Two-electron density-matrix bounds for triplet GaP at 2.7 Å, (6e, 7o)

The bond is stretched from 2.23 to 2.7 Å. H is the Coulomb Hamiltonian of 6 electrons in the 7 natural orbitals of a ³A₂ CASSCF/cc-pVDZ solution, with 20 inner orbitals (11 a₁, 1 a₂, 4 b₁, 4 b₂) kept full. This finite model is defined by its integrals in double precision, and its lower bounds say nothing about the continuum.

Orbitals (C2v labels; main atomic weights):
1 (a₁): σ; P 3p 57%, Ga 4s 25%
2 (a₁): σ on Ga; Ga 4s 69%, Ga 4p 21%
3 (b₁), 4 (b₂): P 3pπ
5 (a₁): σ*; Ga 4p 59%, P 3p 29%
6 (b₁), 7 (b₂): Ga 4pπ

The determinant Φ with occupations |2211000⟩ and unpaired spins up lies at −2263.9233 hartree. E is H's lowest triplet eigenvalue, in millihartree (mEh) from there, and −E will be called the correlation energy. How closely does each positivity condition bound E, and what does it forbid?

Energy bounds are rounded outwards (lower ones down, upper ones up). The gaps and percentages that follow come from the printed numbers, and are rounded down where marked ≥.

⟨H⟩ is linear in the one- and two-electron density matrices (the moments), so its minimum under conditions that every state obeys is a lower bound, here certified in interval arithmetic. The minimizing moments are called the optimum. With annihilators a, occupations n = a†a and their total N, ⟨B†B⟩ ≥ 0 for any linear combination B of monomials aa (D), a†a† (Q) or a†a (G). For aaa (T1) or a†aa (T2), the three-electron terms cancel in ⟨B†B + BB†⟩ ≥ 0. With S_z = S = 1, the sum rules are ⟨X(N↑ − 4)⟩ = ⟨X(N↓ − 2)⟩ = ⟨XS₊⟩ = 0 for X = 1 or a†a. They fix 6 ↑↑, 8 ↑↓ and 1 ↓↓ electron pairs, and 3, 15 and 10 hole pairs. The 503 distinct moments fill blocks of these sizes.
operators | A₁ | A₂ | B₁ | B₂
D, Q, ΔS_z = 0 | 17 | 8 | 12 | 12
D, Q, ΔS_z = ±1 | 5 | 4 | 6 | 6
G, ΔS_z = 0 | 34 | 16 | 24 | 24
G, ΔS_z = ±1 | 17 | 8 | 12 | 12
T1, ΔS_z = ±1/2 | 39 | 36 | 36 | 36
T1, ΔS_z = ±3/2 | 7 | 12 | 8 | 8
T2, ΔS_z = ±1/2 | 138 | 108 | 122 | 122
T2, ΔS_z = ±3/2 | 39 | 36 | 36 | 36

H couples Φ by V = 73 mEh to a function with occupations |2011020⟩ that lies Δ = 439 above it, so those two alone reach about Δ/2 − √(V² + Δ²/4) = −12. Full CI (148 ³A₂ functions) gives a state Ψ with the leading weights |2211000⟩ 0.923, |2011020⟩ 0.019, |2011002⟩ 0.019, |0211200⟩ 0.0092, |1211100⟩ 0.0067, |2111100⟩ 0.0042 and occupations 1.960, 1.898, 0.999, 0.999, 0.052, 0.046, 0.046. Ψ proves E ≤ −43.8838 and is numerically exact, so a lower bound's gap to that is its own slack. Among cheaper upper bounds, CISD (47 functions) gives −42.18, CISDT (107 functions) gives −42.93 and CISDTQ (144 functions) gives −43.8733, with excitations counted by orbital occupations.

In the ladder, Pauli caps each spin orbital at one electron. An eigenvalue is the least value of a condition's mean square over B with coefficients of norm 1, and the last column has those below −10⁻⁵ of the next two conditions, at each optimum.
conditions | E ≥ | gap | gap over −E | seconds | eigenvalues
D | −1248 | 1204.1162 | 2744% | 0.3 | Q −2.0, G −6.4
D+Pauli | −966 | 922.1162 | 2101% | 0.2 | Q −0.98, G −3.3
DQ | −412 | 368.1162 | 839% | 0.2 | G −1.2, T1 −0.46
DG | −52.58 | 8.6962 | 20% | 0.3 | Q −0.023, T1 −0.022
DQG | −49.43 | 5.5462 | 13% | 0.3 | T1 −0.0090, T2 −0.015
DQG+T1 | −46.37 | 2.4862 | 5.7% | 0.8 | T2 −0.0060
DQG+T2 | −43.9317 | 0.0479 | 0.11% | 4.6 | T1 −0.00005
DQG+T1+T2 | −43.9298 | 0.0460 | 0.10% | 4.4 | –

D alone lets orbital 2 [σ on Ga] hold 2.95 electrons, and Pauli closes 23% of the D gap.

The D+Pauli optimum violates Q, for example on orbitals 2 [σ on Ga] and 6 [Ga 4pπ]. For B = a†₂↑a†₆↑, B†B = (1−n₂↑)(1−n₆↑) = 1 − n₂↑ − n₆↑ + n₂↑n₆↑ has the mean 0.028 in Ψ, but −0.478 in that optimum. In all, Q closes 60% of the D+Pauli gap. Imposing this inequality alone gives E ≥ −959, or 1.3% of the gain from Q. All of Q on these 2 orbitals gives E ≥ −938, or 5.1% of that gain.

The DQ optimum violates G, for example on orbitals 3 [P 3pπ] and 6 [Ga 4pπ]. For B = a†₆↑a₃↓, B†B = n₃↓(1−n₆↑) = n₃↓ − n₃↓n₆↑ has the mean 0.003 in Ψ, but −0.432 in that optimum. In all, G closes 98% of the DQ gap. Imposing this inequality alone gains next to nothing. All of G on these 2 orbitals gives E ≥ −409, or 0.8% of the gain from G.

The DG optimum violates Q, for example on orbitals 1 [σ] and 5 [σ*]. Take B₁ = a†₅↑a†₅↓ and B₂ = a†₁↑a†₁↓.
rounded mean of | Ψ | DG
B₁†B₁ = (1−n₅↑)(1−n₅↓) = 1 − n₅↑ − n₅↓ + n₅↑n₅↓ | 0.9666 | 0.9556
B₂†B₂ = (1−n₁↑)(1−n₁↓) = 1 − n₁↑ − n₁↓ + n₁↑n₁↓ | 0.0105 | 0.0135
B₁†B₂ = a₅↓a₅↑a†₁↑a†₁↓ = a†₁↑a†₁↓a₅↓a₅↑ | −0.0974 | −0.1257
In the last column the cross term's size exceeds the Cauchy–Schwarz limit √(0.9556×0.0135) = 0.1136. For B = B₁ + 6B₂, ⟨B†B⟩ = 0.9556 + 36×0.0135 − 12×0.1257 = −0.0668, against 0.1758 in Ψ. In all, Q closes 36% of the DG gap. Imposing this 2×2 block alone gives E ≥ −52.53, or 1.6% of the gain from Q. All of Q on these 2 orbitals gives E ≥ −52.49, or 2.9% of that gain.

The DQG optimum violates T1, for example on orbitals 4 [P 3pπ] and 7 [Ga 4pπ]. For B = a₇↑a₄↓a₄↑ (braces are anticommutators), {B†, B} = n₄↑n₄↓n₇↑ + (1−n₄↑)(1−n₄↓)(1−n₇↑) = 1 − n₄↑ − n₄↓ − n₇↑ + n₄↑n₄↓ + n₄↑n₇↑ + n₄↓n₇↑ has the mean 0.001 in Ψ, but −0.002 in that optimum. In all, T1 closes 55% of the DQG gap. Imposing this inequality alone gains next to nothing. All of T1 on these 2 orbitals gains next to nothing.

The DQG optimum violates T2, for example on orbitals 1 [σ], 2 [σ on Ga] and 5 [σ*]. Take B₁ = a†₅↑a₂↓a₁↓, B₂ = a†₂↑a₅↓a₂↓ and B₃ = a†₂↑a₅↓a₁↓.
rounded mean of | Ψ | DQG
{B₁†, B₁} = n₁↓n₂↓(1−n₅↑) + (1−n₁↓)(1−n₂↓)n₅↑ = n₅↑ + n₁↓n₂↓ − n₁↓n₅↑ − n₂↓n₅↑ | 0.9237 | 0.9178
{B₂†, B₂} = (1−n₂↑)n₂↓n₅↓ + n₂↑(1−n₂↓)(1−n₅↓) | 0.0069 | 0.0132
{B₃†, B₃} = n₁↓(1−n₂↑)n₅↓ + (1−n₁↓)n₂↑(1−n₅↓) | 0.0083 | 0.0076
{B₁†, B₂} = −[n₂↓ + (1−n₂↓)]a†₁↓a†₂↑a₅↓a₅↑ = −a†₁↓a†₂↑a₅↓a₅↑ | 0.0437 | 0.0192
{B₁†, B₃} = −[n₁↓ + (1−n₁↓)]a†₂↑a†₂↓a₅↓a₅↑ = −a†₂↑a†₂↓a₅↓a₅↑ | 0.0624 | 0.0875
{B₂†, B₃} = [(1−n₂↑)n₅↓ − n₂↑(1−n₅↓)]a†₂↓a₁↓ = −(n₂↑ − n₅↓)a†₂↓a₁↓ | 0.0011 | −0.0057
For B = B₁ − 3B₂ − 7B₃, the last column gives ⟨B†B + BB†⟩ = 0.9178 + 9×0.0132 + 49×0.0076 − 6×0.0192 − 14×0.0875 − 42×0.0057 = −0.1706, against 0.3029 in Ψ. In all, T2 closes 99.1% of the DQG gap. Imposing this 3×3 block alone gives E ≥ −49.38, or 0.9% of the gain from T2. All of T2 on these 3 orbitals gives E ≥ −48.84, or 11% of that gain.

The DQG+T1 optimum violates T2, for example on orbitals 1 [σ] and 2 [σ on Ga]. Take B₁ = a†₂↓a₂↑a₁↑ and B₂ = a†₁↓a₂↑a₁↑.
rounded mean of | Ψ | DQG+T1
{B₁†, B₁} = n₁↑n₂↑(1−n₂↓) + (1−n₁↑)(1−n₂↑)n₂↓ = n₂↓ + n₁↑n₂↑ − n₁↑n₂↓ − n₂↑n₂↓ | 0.0043 | 0.0126
{B₂†, B₂} = n₁↑(1−n₁↓)n₂↑ + (1−n₁↑)n₁↓(1−n₂↑) | 0.0072 | 0.0080
{B₁†, B₂} = −[n₁↑n₂↑ − (1−n₁↑)(1−n₂↑)]a†₁↓a₂↓ = (1 − n₁↑ − n₂↑)a†₁↓a₂↓ | −0.0051 | −0.0110
In the last column the cross term's size exceeds the Cauchy–Schwarz limit √(0.0126×0.0080) = 0.0100. For B = B₁ + B₂, ⟨B†B + BB†⟩ = 0.0126 + 0.0080 − 2×0.0110 = −0.0014, against 0.0013 in Ψ. In all, T2 closes 98% of the DQG+T1 gap. Imposing this 2×2 block alone gains next to nothing. All of T2 on these 2 orbitals gives E ≥ −46.35, or 0.8% of the gain from T2.

The optima's moments, here and above, are uncertified. In this selection, n with no arrow counts both spins, and S is an orbital's spin.
rounded mean of | Ψ | DQG+T1+T2 | DQG+T1 | DQG | DQ
n₁ | 1.960 | 1.960 | 1.948 | 1.941 | 1.187
n₂ | 1.898 | 1.898 | 1.881 | 1.873 | 0.996
n₃, n₄ | 0.999 | 0.999 | 1.003 | 1.003 | 1.017
n₅ | 0.052 | 0.052 | 0.056 | 0.061 | 0.302
n₆, n₇ | 0.046 | 0.047 | 0.054 | 0.060 | 0.741
a†₆↑a†₆↓a₂↓a₂↑ | −0.134 | −0.134 | −0.136 | −0.141 | −0.095
a†₅↑a†₅↓a₁↓a₁↑ | −0.097 | −0.098 | −0.107 | −0.117 | −0.036
a†₅↑a†₅↓a₂↓a₂↑ | −0.062 | −0.062 | −0.070 | −0.088 | −0.033
S₃·S₄ | 0.248 | 0.248 | 0.244 | 0.246 | 0.083
S₁·S₂ | −0.007 | −0.007 | −0.006 | −0.005 | −0.069

So −43.9298 ≤ E ≤ −43.8838. CISD provably holds at least 42.18/49.43 ≥ 85.3% of the correlation energy by DQG, and 42.18/43.9298 ≥ 96.0% by DQG+T1+T2.